Covering a molecule with small reduced density matrices: 12 electrons in 8 orbitals of chloramine with its N–Cl bond stretched to 1.95 Å

Chloramine (ClH₂N, SMILES NCl), with its N–Cl bond stretched from 1.75 to 1.95 Å. Its heavy atoms lie in the xy plane. Bond lengths in Å: N–H4 1.02. We keep 12 electrons in 8 localized RHF/def2-SVP orbitals, and freeze the other 14. Filled in the mean field: 1 = s(Cl), 2 = σ(N–H4), 3 = σ(N–Cl), 4 = sp(N), 5 = pz(Cl), 6 = p(Cl). Empty: 7 = σ*(N–Cl), 8 = σ*(N–H4).

H = Σ h_pq E_pq + ½ Σ (pq|rs)(E_pq E_rs − δ_qr E_ps), where E_pq = a_p†a_q + b_p†b_q, and a and b annihilate up and down electrons. Our bounds are for this finite model, defined by these rounded integrals, with h_pq = h_qp, (pq|rs) = (qp|rs) = (rs|pq) and all others zero. Repulsion integrals under 12 were replaced by their mean field. All energies are in millihartree.
h11 = −5136, h22 = −4834, h33 = −5119, h44 = −4610, h55 = −4585, h66 = −4586, h77 = −4737, h88 = −3637, h12 = −11, h13 = −317, h14 = −8, h17 = 220, h23 = −168, h24 = −179, h25 = 27, h26 = 12, h27 = −143, h28 = −588, h34 = −137, h36 = 2, h37 = −26, h38 = −2, h46 = −44, h47 = −157, h48 = −27, h78 = 13
(11|11) = 599, (11|22) = 218, (11|33) = 399, (11|44) = 229, (11|55) = 529, (11|66) = 531, (11|77) = 388, (11|88) = 207, (22|22) = 785, (22|33) = 408, (22|44) = 529, (22|55) = 233, (22|66) = 231, (22|77) = 455, (22|88) = 678, (33|33) = 543, (33|44) = 435, (33|55) = 398, (33|66) = 398, (33|77) = 511, (33|88) = 375, (44|44) = 754, (44|55) = 242, (44|66) = 244, (44|77) = 496, (44|88) = 496, (55|55) = 534, (55|66) = 475, (55|77) = 375, (55|88) = 221, (66|66) = 536, (66|77) = 375, (66|88) = 219, (77|77) = 538, (77|88) = 419, (88|88) = 656
(13|13) = 42, (15|15) = 112, (16|16) = 113, (17|17) = 51, (23|23) = 22, (24|24) = 34, (27|27) = 29, (28|28) = 165, (34|34) = 26, (35|35) = 21, (36|36) = 20, (37|37) = 159, (38|38) = 12, (47|47) = 40, (48|48) = 31, (56|56) = 30, (57|57) = 17, (67|67) = 17, (78|78) = 20
(11|13) = −17, (11|17) = 27, (11|27) = 15, (11|28) = 19, (11|37) = −126, (11|47) = 22, (22|13) = 19, (22|17) = −39, (22|24) = 14, (22|28) = 58, (22|37) = 152, (22|38) = 21, (22|47) = −18, (22|48) = 33, (33|13) = 51, (33|17) = −55, (33|23) = 30, (33|27) = 26, (33|28) = 80, (33|34) = 26, (33|37) = 24, (33|47) = 31, (33|48) = −12, (44|13) = 21, (44|17) = −43, (44|24) = 38, (44|28) = 137, (44|34) = 19, (44|37) = 169, (44|38) = −13, (44|78) = −28, (55|13) = 15, (55|23) = 13, (55|27) = 15, (55|28) = 20, (55|37) = −103, (55|47) = 21, (66|13) = 15, (66|23) = 12, (66|27) = 15, (66|28) = 21, (66|37) = −104, (66|47) = 21, (77|13) = 26, (77|17) = −39, (77|23) = 20, (77|27) = 18, (77|28) = 111, (77|34) = 18, (77|37) = 71, (77|47) = 21, (88|13) = 17, (88|17) = −35, (88|37) = 135, (88|38) = 18, (88|48) = 27
(13|17) = −45, (15|35) = 16, (15|57) = −14, (16|36) = 15, (16|67) = −14, (23|27) = 24, (23|28) = 13, (23|78) = 15, (24|28) = 16, (24|48) = 23, (27|38) = 13, (27|47) = 14, (27|78) = 20, (28|37) = 59, (28|48) = −12, (34|47) = 30, (35|57) = −17, (36|67) = −17, (38|78) = 14

We want to raise a lower bound on the energy E of the lowest singlet by treating small clusters of orbitals exactly. Which clusters should they be, and how much does it matter that they agree where they overlap? The variational 2-RDM (two-electron reduced density matrix) lower bound, or bootstrap, is a semidefinite program. Its unknowns are the one- and two-body moments (expectation values), and it minimizes ⟨H⟩ under conditions that the true state meets. The moments that it finds, the minimizer, need not be those of any state. They can be taken real, and averaged over spin rotations. We start with the sum rules ⟨N⟩ = 12, ⟨E_pq N⟩ = 12⟨E_pq⟩ and ⟨S²⟩ = 0, and with ⟨O†O⟩ ≥ 0 for every O that removes two electrons (the P condition), adds two (Q) or moves one (G). At each step we try several further conditions, and keep the cheapest that gains at least nine tenths as much as the best.

For orbital 1, say, α1 = a1†a1, β1 = b1†b1, α1′ = 1 − α1, n1 = E11, m1 = 2 − n1, S1 is its spin, and s1 and d1 project on single and double occupation. A configuration lists the number of electrons in each orbital. The upper bound comes from a trial state, here the lowest singlet eigenvector, at −32886.697. Its main configurations, with their weights rounded down, are 22222200 94.9%, 22022220 3.0%, 20222202 0.71%, 21122211 0.29%, 22202220 0.18%, 22112220 0.16%. Numbers are computed in floating point unless they are called proved. Proved bounds are rounded outwards. Unproved energies and gains can be off by 1 in their last digit, as we round them so that they add up. Working uses the printed numbers, an expectation value given without working uses the unrounded moments, and a 0 may be a small number rounded.

Step 1. P, Q and G give −32889.407, which leaves a gap of 2.710. We show a few of the moments, rounded, in units of 10⁻⁴. We mostly pick ones that differ a lot from the trial state's, or that a test below depends on.
moment | meaning | trial state | minimizer
d8 | σ*(N–H4) doubly occupied | 85 | 102
m2n7 | holes in σ(N–H4) times electrons in σ*(N–Cl) | 58 | 148
n7n8 | electrons in σ*(N–Cl) times electrons in σ*(N–H4) | 49 | 170
S3·S8 | spin correlation of σ(N–Cl) and σ*(N–H4) | 7 | 14
S7·S8 | spin correlation of σ*(N–Cl) and σ*(N–H4) | −15 | −20
E82² | a pair from σ(N–H4) to σ*(N–H4) | −1729 | −1844
E72E83 | electrons from σ(N–H4) to σ*(N–Cl) and from σ(N–Cl) to σ*(N–H4) | 6 | −187
Against the trial state, the minimizer changes the terms of H that move no electrons by +3.99. Among the others, it saves most on moving a pair from σ(N–H4) to σ*(N–H4) (−1.90), then two electrons from σ(N–H4) and σ(N–Cl) to σ*(N–Cl) and σ*(N–H4) (−1.39), then a pair from σ(N–Cl) to σ*(N–Cl) (−1.05).
With K = n7 + n8 electrons excited, ⟨K(K − 1)⟩/⟨K⟩ would be 1 for double excitations alone. It is 1.01 in the trial state and 1.24 in the minimizer, whose excitations come in larger bunches.

Erdahl's T1 condition is ⟨O†O + OO†⟩ ≥ 0 for any sum O of products of three annihilators. The three-body terms cancel. T2 is like T1, but for products of a creator followed by two annihilators. The negative eigenvalues of the whole T1 matrix, over spin orbitals, add up to −258 in those units, with most weight on products of the orbitals 238 (16%), 278 (13%), 378 (9%) and 288 (9%). Those of T2 add up to −2278, led by 7†28 (5%), 3†28 (4%), 8†28 (4%) and 8†78 (4%).

To find the numbered tests, we scan thousands of simple inequalities at the minimizer, and pick a few that it breaks, favouring short ones with a large estimated gain.

(1) The spin of σ(N–Cl) can couple to σ*(N–H4) only while that holds one electron, and S3·S8 is −¾ in a singlet and ¼ in a triplet. So S3·S8 ≤ ¼ s8.
⟨¼ s8 − S3·S8⟩ = ¼(28) − 14 = −7, which is impossible. The trial state gives 1.

(2) The spin of σ*(N–H4) can't pair fully with σ(N–H4) and σ*(N–Cl) at once. They have spin j ≤ 1, and its product with a spin ½ is at least −(j + 1)/2. So S8·(S2 + S7) ≥ −s8.
⟨s8 + S2·S8 + S7·S8⟩ = 28 + (−17) + (−20) = −9, which is impossible. The trial state gives 1.6.

We can ask that a few orbitals have a positive reduced density matrix, with only the electron numbers and spins that the other orbitals can complete. Its higher moments are new unknowns, shared with any other condition on those orbitals.
A condition's cost is its number of Lagrange multipliers: one for an equation or inequality, and r(r + 1)/2 for each spin block with r rows, which makes 6304 for P, Q and G. Its least eigenvalue is that of its matrix at the current minimizer, in the moments' units, with a row for each distinct product of operators. Its gain is the rise in the bound when we add it and solve again. A density matrix has a row for each allowed state. Higher moments are chosen to make the least eigenvalue as large as possible, even where kept conditions share them.
We rank the small sets of orbitals by an estimate of their gain, and try the leading ones and a few others. Once we have kept two sets of four orbitals, we rank only sets of three, and try a set of four only if a test points to it or it was a runner-up in the last step.
condition | cost | least eigenvalue | gain
density matrix of {3,8} | 15 | −3.7 | 0.081
density matrix of {2,3,8} | 91 | −1.3 | 0.416
density matrix of {2,4,8} | 91 | −1.1 | 0.505
density matrix of {2,7,8} | 91 | −1.9 | 0.610
density matrix of {3,4,7} | 91 | −0.02 | 0.000
density matrix of {2,3,7,8} | 507 | −1.7 | 2.015
density matrix of {2,4,7,8} | 507 | −1.7 | 1.660
We keep the density matrix of {2,3,7,8}, and the gap falls to 0.695.

T2′ extends T2 by letting each of its two squares add its own single annihilators, on any of the same orbitals, to O. Braces limit O to some orbitals. Doublet or quartet limits O to that spin. An independent density matrix keeps its higher moments to itself, which matters only if it has two or more orbitals in common with another.
How much of that density matrix was needed? Each of these follows from it, and is tried in its place.
condition | cost | least eigenvalue | gain | part of its gain
T1 on {2,3,7,8} | 220 | −12 | 0.289 | 14%
quartet T2 on {2,3,7,8} | 300 | −19 | 1.053 | 52%
density matrices of {2,3,7}, {2,3,8}, {2,7,8} and {3,7,8} | 364 | −1.9 | 0.765 | 38%
independent density matrices of {2,3,7}, {2,3,8}, {2,7,8} and {3,7,8} | 364 | – | 0.662 | 33%
T2′ on {2,3,7,8} | 2928 | −37 | 1.449 | 72%
T1 on {2,3,7,8} plus T2′ on {2,3,7,8} | 3148 | – | 1.449 | 72%

Step 2.
moment | meaning | trial state | minimizer
m2n8 | holes in σ(N–H4) times electrons in σ*(N–H4) | 347 | 363
m4n8 | holes in sp(N) times electrons in σ*(N–H4) | 29 | 53
n7n8 | electrons in σ*(N–Cl) times electrons in σ*(N–H4) | 49 | 83
E82² | a pair from σ(N–H4) to σ*(N–H4) | −1729 | −1751
E84² | a pair from sp(N) to σ*(N–H4) | −384 | −513

(3) This tests the amplitude for moving an electron from σ(N–H4) to sp(N) with the T2 operators u = b7†a2a8, v = b7†a4a8 and w = b8†a2a7, writing (u,v) for ⟨u†v + vu†⟩.
(u,u) = ⟨α2β7′α8 + α2′β7α8′⟩ = ⟨½ n8 + ¼ m2n7 − ¼ m2n8 − ¼ n7n8 + ⅓ S2·S7 + ⅓ S2·S8 + ⅓ S7·S8⟩ = ½(218) + ¼(72) − ¼(363) − ¼(83) + ⅓(4) + ⅓(−17) + ⅓(−17) = 5.5
(v,v) = ⟨α4β7′α8 + α4′β7α8′⟩ = ⟨½ n8 + ¼ m4n7 − ¼ m4n8 − ¼ n7n8 + ⅓ S4·S7 + ⅓ S4·S8 + ⅓ S7·S8⟩ = ½(218) + ¼(144) − ¼(53) − ¼(83) + ⅓(−12) + ⅓(0) + ⅓(−17) ≈ 101
(w,w) = ⟨α2α7β8′ + α2′α7′β8⟩ = ⟨½ n7 − ¼ m2n7 + ¼ m2n8 − ¼ n7n8 + ⅓ S2·S7 + ⅓ S2·S8 + ⅓ S7·S8⟩ = ½(805) − ¼(72) + ¼(363) − ¼(83) + ⅓(4) + ⅓(−17) + ⅓(−17) = 444.5
(u,v) = ⟨−a4†a2β7 + a4†a2α8⟩ = ⟨−⅓ E42n7 + ⅙ E42n8 − ⅙ E72E47 − ⅙ E82E48⟩ = −⅓(−8) + ⅙(78) − ⅙(−7) − ⅙(−43) = 24
(u,w) = ⟨−a8†b8†b7a7⟩ = ⟨−½ E87²⟩ = −½(52) = −26
(v,w) = 0
For O = 17u − 4v + w, (O,O) = 289(5.5) + 16(101) + 444.5 − 136(24) + 34(−26) − 8(0) = −498, which is impossible. The trial state gives 907.

condition | cost | least eigenvalue | gain if independent | gain
density matrix of {1,3,4} | 91 | −0.03 | – | 0.001
density matrix of {2,4,8} | 91 | −0.40 | 0.057 | 0.063
density matrix of {2,5,8} | 91 | −0.02 | 0.001 | 0.001
density matrix of {4,6,8} | 91 | −0.03 | – | 0.001
density matrix of {2,3,4,7} | 507 | −0.41 | 0.290 | 0.407
density matrix of {2,3,4,8} | 507 | −0.50 | 0.288 | 0.373
density matrix of {2,4,7,8} | 507 | −0.56 | 0.383 | 0.430
We keep the density matrix of {2,4,7,8}, and the gap falls to 0.265.

Step 3.
moment | meaning | trial state | minimizer
m4 | holes in sp(N) | 79 | 83
n7 | electrons in σ*(N–Cl) | 791 | 798
n8 | electrons in σ*(N–H4) | 204 | 210
E82² | a pair from σ(N–H4) to σ*(N–H4) | −1729 | −1736
E82E73 | electrons from σ(N–H4) to σ*(N–H4) and from σ(N–Cl) to σ*(N–Cl) | −931 | −948

The negative eigenvalues of T1 add up to −7, led by 377 (25%), 378 (20%), 477 (11%) and 288 (10%). Those of T2 add up to −218, led by 3†37 (4%), 4†37 (3%), 3†23 (3%) and 4†24 (2%).

condition | cost | least eigenvalue | gain if independent | gain
density matrix of {1,2,3} | 91 | 0 | 0.000 | 0.000
density matrix of {2,4,5} | 91 | −0.01 | 0.001 | 0.001
density matrix of {2,5,8} | 91 | −0.01 | 0.001 | 0.001
density matrix of {2,6,7} | 91 | 0 | 0.000 | 0.001
density matrix of {2,3,4,7} | 507 | −0.14 | 0.066 | 0.091
density matrix of {2,3,4,8} | 507 | −0.13 | 0.050 | 0.086
We keep the density matrix of {2,3,4,7}, and the gap falls to 0.174.

Step 4. The unit is now 10⁻⁵.
moment | meaning | trial state | minimizer
m4 | holes in sp(N) | 793 | 814
n7 | electrons in σ*(N–Cl) | 7907 | 7958
n8 | electrons in σ*(N–H4) | 2043 | 2081
E82 | an electron from σ(N–H4) to σ*(N–H4) | −1851 | −1852
E82E73 | electrons from σ(N–H4) to σ*(N–H4) and from σ(N–Cl) to σ*(N–Cl) | −9307 | −9441
Against the trial state, the minimizer changes the terms of H that move no electrons by +0.588. Among the others, it saves most on moving two electrons from σ(N–H4) and σ(N–Cl) to σ*(N–Cl) and σ*(N–H4) (−0.144), then an electron from σ(N–H4) to σ*(N–H4) (−0.107), then a pair from σ(N–H4) to σ*(N–H4) (−0.104).

condition | cost | least eigenvalue | gain if independent | gain
density matrix of {1,2,6} | 91 | 0 | – | 0.000
density matrix of {2,4,5} | 91 | −0.14 | 0.000 | 0.000
density matrix of {2,4,6} | 91 | −0.16 | 0.000 | 0.000
density matrix of {2,5,8} | 91 | −0.17 | 0.001 | 0.001
density matrix of {2,3,4,8} | 507 | −0.54 | 0.015 | 0.038
We keep the density matrix of {2,3,4,8}, and the gap falls to 0.136.

In one more step we solve with 5 conditions, but the one that we would keep narrows the gap by only 1%. We stop without it.

These four additions cost 2028. Leaving out each addition in turn would lose 0.553, 0.031, 0.043 and 0.038. For comparison, P, Q and G would leave 1.338 with all of T1 at a cost of 15792, or 0.032 with all of T2′ at a cost of 164856.

For the conditions that we kept, the Lagrange multipliers write H as a constant plus terms with nonnegative expectation values (a sum-of-squares certificate, too long to print). Rounding them and the trial state, checking in exact arithmetic and rounding the result outwards proves −32886.834 ≤ E ≤ −32886.697.
Evaluating the certificate in the trial state shows where the remaining gap is, rounded so as to add up: 0.006 in P, 0.019 in Q, 0.085 in G, 0.010 in the density matrix of {2,3,7,8}, 0.006 in the density matrix of {2,4,7,8}, 0.006 in the density matrix of {2,3,4,7} and 0.004 in the density matrix of {2,3,4,8}.